Is there a gap in a chain of 4 species with biased exchange?

Each site of an infinite chain has the states |0⟩, |1⟩, |2⟩, |3⟩, and H = Σhᵢ, where hᵢ acts on 2 consecutive sites as 2P₁ + P₂ + P₃ + 2P₄ + P₅ + 3P₆ + P₇, with orthogonal projectors on
P₁: 2|01⟩ − |10⟩
P₂: |02⟩ − 3|20⟩
P₃: |03⟩ − 2|30⟩
P₄: 2|12⟩ − |21⟩
P₅: |13⟩ − 2|31⟩
P₆: |23⟩ − 2|32⟩
P₇: the span of |11⟩, |22⟩, |33⟩
Bound Δ, the infimum of the positive spectrum over all finite defects and domain walls between zero-energy states.

All bounds are rounded outwards (lower ones down, upper ones up). The percentage width comes from the printed bounds.

The moves conserve the counts N(1), N(2) and N(3). Up to period 3, the repeating pattern on which no term acts is 0.

Upper bounds. H maps a finite defect in such patterns only to other shapes and positions of it, and any positive level among these is at least Δ (z is the Bloch phase per step, tried at ±1). A search of hundreds of defects for low levels gave these examples:
- …000 1 000… only hops, in steps of 1. On it 5H = 10 − 4z − 4z⁻¹. At z = 1 this is 2/5.
- …000 3 000… only hops, in steps of 1. On it 5H = 5 − 2z − 2z⁻¹. At z = 1 this is 1/5.
- …000 12 000… reaches more than 1000 shapes. Keeping 3, 10, 40, 200, 1000 of them, always adding the narrowest neighbour (widths up to 3, 6, 21, 101, 501), and minimizing ⟨H²⟩/⟨H⟩, which ignores zero modes, gives Δ ≤ 1.04, 0.191, 0.183, 0.183, 0.183, the last at z = 1.

On 3 sites, h₁+h₂ splits the strings on which it acts into connected classes. Those with the lowest nonzero levels are:
002 020 200: [[1,−3,0], [−3,10,−3], [0,−3,9]]/10, eigenvalues 0, 7/10, 13/10
003 030 300: [[1,−2,0], [−2,5,−2], [0,−2,4]]/5, eigenvalues 0, 3/5, 7/5
012 021 102 120 201 210: [[32,−8,−8,0,0,0], [−8,5,0,0,−3,0], [−8,0,5,−3,0,0], [0,0,−3,25,0,−8], [0,−3,0,0,25,−8], [0,0,0,−8,−8,8]]/10, characteristic polynomial x(25x² − 75x + 29)(25x³ − 175x² + 329x − 84), eigenvalues 0, 0.302, (15 − √109)/10, (15 + √109)/10, 3.07, …
013 031 103 130 301 310: [[9,−2,−4,0,0,0], [−2,5,0,0,−2,0], [−4,0,3,−2,0,0], [0,0,−2,5,0,−2], [0,−2,0,0,12,−4], [0,0,0,−2,−4,6]]/5, characteristic polynomial x(5x − 3)(5x − 7)(25x³ − 150x² + 271x − 134), eigenvalues 0, 3/5, 0.805, 7/5, 2.30, …
023 032 203 230 302 320: [[7,−12,−3,0,0,0], [−12,26,0,0,−4,0], [−3,0,11,−4,0,0], [0,0,−4,14,0,−12], [0,−4,0,0,9,−3], [0,0,0,−12,−3,33]]/10, characteristic polynomial x(625x⁵ − 6250x⁴ + 22225x³ − 34275x² + 23174x − 5607), eigenvalues 0, 0.602, 0.836, 1.40, 3.24, …
033 303 330 (and 2 more with this spectrum): [[6,−2,0], [−2,5,−2], [0,−2,9]]/5, eigenvalues 3/5, 7/5, 2

Lower bounds. Let εₘ be the least nonzero level of m consecutive terms with open ends. Terms more than 1 apart commute, so their products are ≥ 0, and ‖h‖ ≤ 3. Squaring the block and adding its translates, as Knabe did, then gives Δ ≥ (mεₘ − 3)/(m − 1), which no length below makes positive. More flexibly, a semidefinite program makes Σᵢⱼhᵢhⱼ/(m − |i − j|) − γΣhᵢ/m + Y⊗1 − 1⊗Y ≥ 0 on the block, where Y acts on the excited states of m − 1 terms, within each class of strings that they connect. Over all translates Y cancels and only distant products are missing, so H² ≥ γH and Δ ≥ γ.
m | largest matrix | εₘ ≥ | in the class of | unknowns in Y | γ | seconds
2 | 6 | 0.3016 | 012 | 9 | fails (≈ −0.79) | 0.04
3 | 24 | 0.1947 | 0012 | 126 | fails (≈ −0.028) | 0.1
4 | 60 | 0.1589 | 00012 | 1413 | 0.108 | 2
5 | 180 | 0.1414 | 000123 | – | not run | 0.6

What mattered at m = 4. Each version of that inequality is limited by a worst block state (uncertified), whose products at distance 0, 1, … add up to about the best γ, in units of its energy. With Y = 0 it has 4, 20, 47, 29% of its energy on successive terms, whereas Y forces equal shares.
version | % of its energy in the leading parts of h | products by distance | γ
Y = 0 | P₁: 61, P₄: 35, P₂: 4 | 1.962, −2.398, 0.037, 0.003 | none
no products beyond distance 1 | P₄: 35, P₁: 34, P₂: 31, the rest: <1 | 1.694, −1.915 | none
full | P₂: 39, P₄: 36, P₁: 25 | 1.612, −1.737, 0.195, 0.038 | 0.108

So 0.108 ≤ Δ ≤ 0.183, a width of 41% of the upper bound.